Width of the third band of the optical superlattice −5 cos 2x − 3 cos 4x − 8 cos 6x

An atom on the infinite line has H = −d²/dx² + V with V = −5 cos 2x − 3 cos 4x − 8 cos 6x, of period π, in recoil units. Bound the width of band 3, counting the lowest as 1.

Bounds are rounded outwards (lower ones down, upper ones up). Percentages, and bounds on the width for this V, come from the printed numbers.

V is even, so by Floquet theory gap n lies between the levels aₙ and bₙ that grow out of cos nx and sin nx. Band 3 runs from max(a₂, b₂) to min(a₃, b₃), and bounding all four as below shows that these are b₂ and a₃. Adding the amplitudes gives V ≥ v = −16.

b₂ is the lowest level among sin 2x, sin 4x, sin 6x, …, where
V sin 2x = 1.5 sin 2x + 1.5 sin 4x − 1.5 sin 6x − 4 sin 8x
V sin 4x = 1.5 sin 2x − 2.5 sin 6x − 1.5 sin 8x − 4 sin 10x
V sin 6x = −1.5 sin 2x − 2.5 sin 4x − 2.5 sin 8x − 1.5 sin 10x − 4 sin 12x
V sin 8x = −4 sin 2x − 1.5 sin 4x − 2.5 sin 6x − 2.5 sin 10x − 1.5 sin 12x − 4 sin 14x
Twice the mean of f(H − E)g, for f and g up to sin 8x, is the matrix

  [5.5 − E, 1.5, −1.5, −4]
  [1.5, 16 − E, −2.5, −1.5]
  [−1.5, −2.5, 36 − E, −2.5]
  [−4, −1.5, −2.5, 64 − E]

At E = 5 its pivots in Gaussian elimination (exact in sign) are 0.500, 6.50, 25.9 and −2.11. As one is negative, min–max gives b₂ < 5. On the omitted waves H − E ≥ q² + v − E, where q ≥ 10 is the wave number. So the Schur complement is at least the matrix minus Σ uuᵀ/(q² + v − E), with u each wave's column of couplings. For the lower bound take E = 4.98:

omitted | u | denominator
sin 10x | (0, −4, −1.5, −2.5) | 100 − 16 − 4.98 = 79.02
sin 12x | (0, 0, −4, −1.5) | 144 − 16 − 4.98 = 123.02
sin 14x | (0, 0, 0, −4) | 196 − 16 − 4.98 = 175.02

The entries that change are
(2, 2): 11.02 − 16/79.02 ≈ 10.8175
(2, 3): −2.5 − 6/79.02 ≈ −2.5759
(2, 4): −1.5 − 10/79.02 ≈ −1.6266
(3, 3): 31.02 − 2.25/79.02 − 16/123.02 ≈ 30.8615
(3, 4): −2.5 − 3.75/79.02 − 6/123.02 ≈ −2.5962
(4, 4): 59.02 − 6.25/79.02 − 2.25/123.02 − 16/175.02 ≈ 58.8312

The pivots become 0.520, 6.49, 26.1 and 2.08. As none is negative, b₂ ≥ 4.98.

a₃ is the second level among cos x, cos 3x, cos 5x, …, where
V cos x = −2.5 cos x − 4 cos 3x − 5.5 cos 5x − 4 cos 7x
V cos 3x = −4 cos x − 4 cos 3x − 2.5 cos 5x − 1.5 cos 7x − 4 cos 9x
V cos 5x = −5.5 cos x − 2.5 cos 3x − 2.5 cos 7x − 1.5 cos 9x − 4 cos 11x
V cos 7x = −4 cos x − 1.5 cos 3x − 2.5 cos 5x − 2.5 cos 9x − 1.5 cos 11x − 4 cos 13x
Up to cos 7x the matrix is

  [−1.5 − E, −4, −5.5, −4]
  [−4, 5 − E, −2.5, −1.5]
  [−5.5, −2.5, 25 − E, −2.5]
  [−4, −1.5, −2.5, 49 − E]

At E = 6.91 its pivots are −8.41, −0.00750, 23.5 and 63.9. As two are negative, a₃ < 6.91. For the lower bound take E = 6.67:

omitted | u | denominator
cos 9x | (0, −4, −1.5, −2.5) | 81 − 16 − 6.67 = 58.33
cos 11x | (0, 0, −4, −1.5) | 121 − 16 − 6.67 = 98.33
cos 13x | (0, 0, 0, −4) | 169 − 16 − 6.67 = 146.33

The entries that change are
(2, 2): −1.67 − 16/58.33 ≈ −1.9443
(2, 3): −2.5 − 6/58.33 ≈ −2.6029
(2, 4): −1.5 − 10/58.33 ≈ −1.6714
(3, 3): 18.33 − 2.25/58.33 − 16/98.33 ≈ 18.1287
(3, 4): −2.5 − 3.75/58.33 − 6/98.33 ≈ −2.6253
(4, 4): 42.33 − 6.25/58.33 − 2.25/98.33 − 16/146.33 ≈ 42.0906

The pivots become −8.17, 0.0141, 21.3 and 38.1. As only one is negative, a₃ ≥ 6.67.

So 1.67 ≤ a₃ − b₂ ≤ 1.93. With other numbers of waves in each sector:

waves | b₂ | a₃ | uncertainty/width | time
2 | [4.86, 5.29] | [6.67, 6.91] | 39% | 2 ms
3 | [4.89, 5.25] | [6.67, 6.91] | 35% | 2 ms
4 | [4.9894, 4.9912] | [6.67, 6.91] | 14% | 2 ms
5 | [4.98957, 4.99055] | [6.72656, 6.72686] | 0.074% | 2 ms
6 | [4.98963, 4.99004] | [6.72657, 6.72678] | 0.036% | 8 ms
7 | [4.98966522, 4.98966568] | [6.72657, 6.72677] | 0.012% | 3 ms
8 | [4.98966522, 4.98966564] | [6.72658687, 6.72658708] | 3.6×10⁻⁵% | 2 ms

The width therefore lies in [1.73692123, 1.73692186], about 35% of the free value 9 − 4. Against a₃ ≈ 6.7266, the upper bound from four waves, 6.9004, is 0.1738 too high and the lower one, 6.6795, is 0.0471 too low. Using the smallest denominator throughout would leave it 0.0471 too low. Aronszajn's projection of V − v on the same waves leaves it 0.0329 too low.

A band's Wannier function is centred on x = 0 if its two edges have the same parity, and on π/2 otherwise (Kohn, Zak). Certified with up to 24 waves, and rounded outwards:

band | bottom | top | centre
1 | a₀ ≥ −5.119 | a₁ ≤ −5.104 | 0
2 | b₁ ≥ 2.837 | a₂ ≤ 3.679 | π/2
3 | b₂ ≥ 4.989 | a₃ ≤ 6.727 | π/2
4 | b₃ ≥ 12.155 | b₄ ≤ 15.529 | 0
5 | a₄ ≥ 18.335 | b₅ ≤ 25.348 | π/2

Changing one amplitude:

amplitude of cos 6x | width of band 3
8 | [1.27, 1.28]
0 | [3.92, 3.93]
−4 | [3.15, 3.16]
−8 | [1.73, 1.74]
−16 | [0.491, 0.492]
−24 | [0.152, 0.153]